Diamagnetism and the Landau bound combined

(a) A particle in the plane has H = Π² + V, where Π = p − A and ħ = 2m = 1. The field curl A is B = 9r/2 + 1, and V = r². Enclose its lowest energy E₀ over all angular momenta.
(b) As in (a), with B = 9r/2 + 8.

Bounds are rounded outwards (lower ones down, upper ones up). Gaps and percentages come from the rounded numbers as printed.

(a) As [Π₁, Π₂] = iB, Π² − B is a square. By the diamagnetic inequality also Π² ≥ div W − W² for any radial field W, with div W = W′ + W/r. Mixing them in shares θ and 1 − θ gives H ≥ U = V + θB + (1 − θ)(div W − W²).

θ = 1 has U = r² + 9r/2 + 1, and so E₀ ≥ 1.

θ = 0 with W = r has
  U = r² + (2 − r²) = 2
so E₀ ≥ 2.

θ = 2/3 with W = 3r/2 + 1 has
  U = r² + (2/3)(9r/2 + 1) + (1/3)(−9r²/4 − 3r + 2 + 1/r) = r²/4 + 2r + 4/3 + 1/(3r)
  r(U − 3) = r³/4 + 2r² − 5r/3 + 1/3 = (r − 2/5)²(r/4 + 29/15) + (4/15)(r − 3/10)² ≥ 0
so E₀ ≥ 3.

Upper bound. Take A azimuthal, of size 3r²/2 + r/2. Radial states see the potential 9r⁴/4 + 3r³/2 + 5r²/4. The state ψ = e^(−a²r²/2) has ⟨rⁿ⁺²⟩/⟨rⁿ⟩ = (n + 2)/(2a²) and ⟨r⟩ = √π/(2a), and kinetic energy a². So ⟨H⟩ = a² + 9/(2a⁴) + 9√π/(8a³) + 5/(4a²), which has a minimum near a = 1.60, and a = 5/3 gives E₀ ≤ 25/9 + 729/1250 + 243√π/1000 + 9/20 < 4.242.

So 3.000 ≤ E₀ ≤ 4.242, a gap of 33% of ⟨Π²⟩ (3.80). Numerically (uncertified) E₀ ≈ 4.1930. On the same scale the lower bounds 1.000, 2.000 and 3.000 miss it by 84%, 58% and 31%, and the upper by 1.3%.

(b) θ = 1 has U = r² + 9r/2 + 8, and so E₀ ≥ 8.

θ = 0 with W = r has
  U = r² + (2 − r²) = 2
so E₀ ≥ 2.

θ = 9/10 with W = 3r + 2 has
  U = r² + (9/10)(9r/2 + 8) + (1/10)(−9r² − 12r + 2 + 2/r) = r²/10 + 57r/20 + 37/5 + 1/(5r)
  r(U − 89/10) = r³/10 + 57r²/20 − 3r/2 + 1/5 = (45/16)(r − 4/15)² + r³/10 + 3r²/80 ≥ 0
so E₀ ≥ 89/10 = 8.9.

Upper bound. Take A azimuthal, of size 3r²/2 + 4r. Radial states see the potential 9r⁴/4 + 12r³ + 17r². The state ψ = e^(−a²r²/2) has ⟨rⁿ⁺²⟩/⟨rⁿ⟩ = (n + 2)/(2a²) and ⟨r⟩ = √π/(2a), and kinetic energy a². So ⟨H⟩ = a² + 9/(2a⁴) + 9√π/a³ + 17/a², which has a minimum near a = 2.32, and a = 7/3 gives E₀ ≤ 49/9 + 729/4802 + 243√π/343 + 153/49 < 9.975.

So 8.900 ≤ E₀ ≤ 9.975, a gap of 11% of ⟨Π²⟩ (9.78). Numerically (uncertified) E₀ ≈ 9.9650. On the same scale the lower bounds 8.000, 2.000 and 8.900 miss it by 20%, 81% and 11%, and the upper by 0.10%.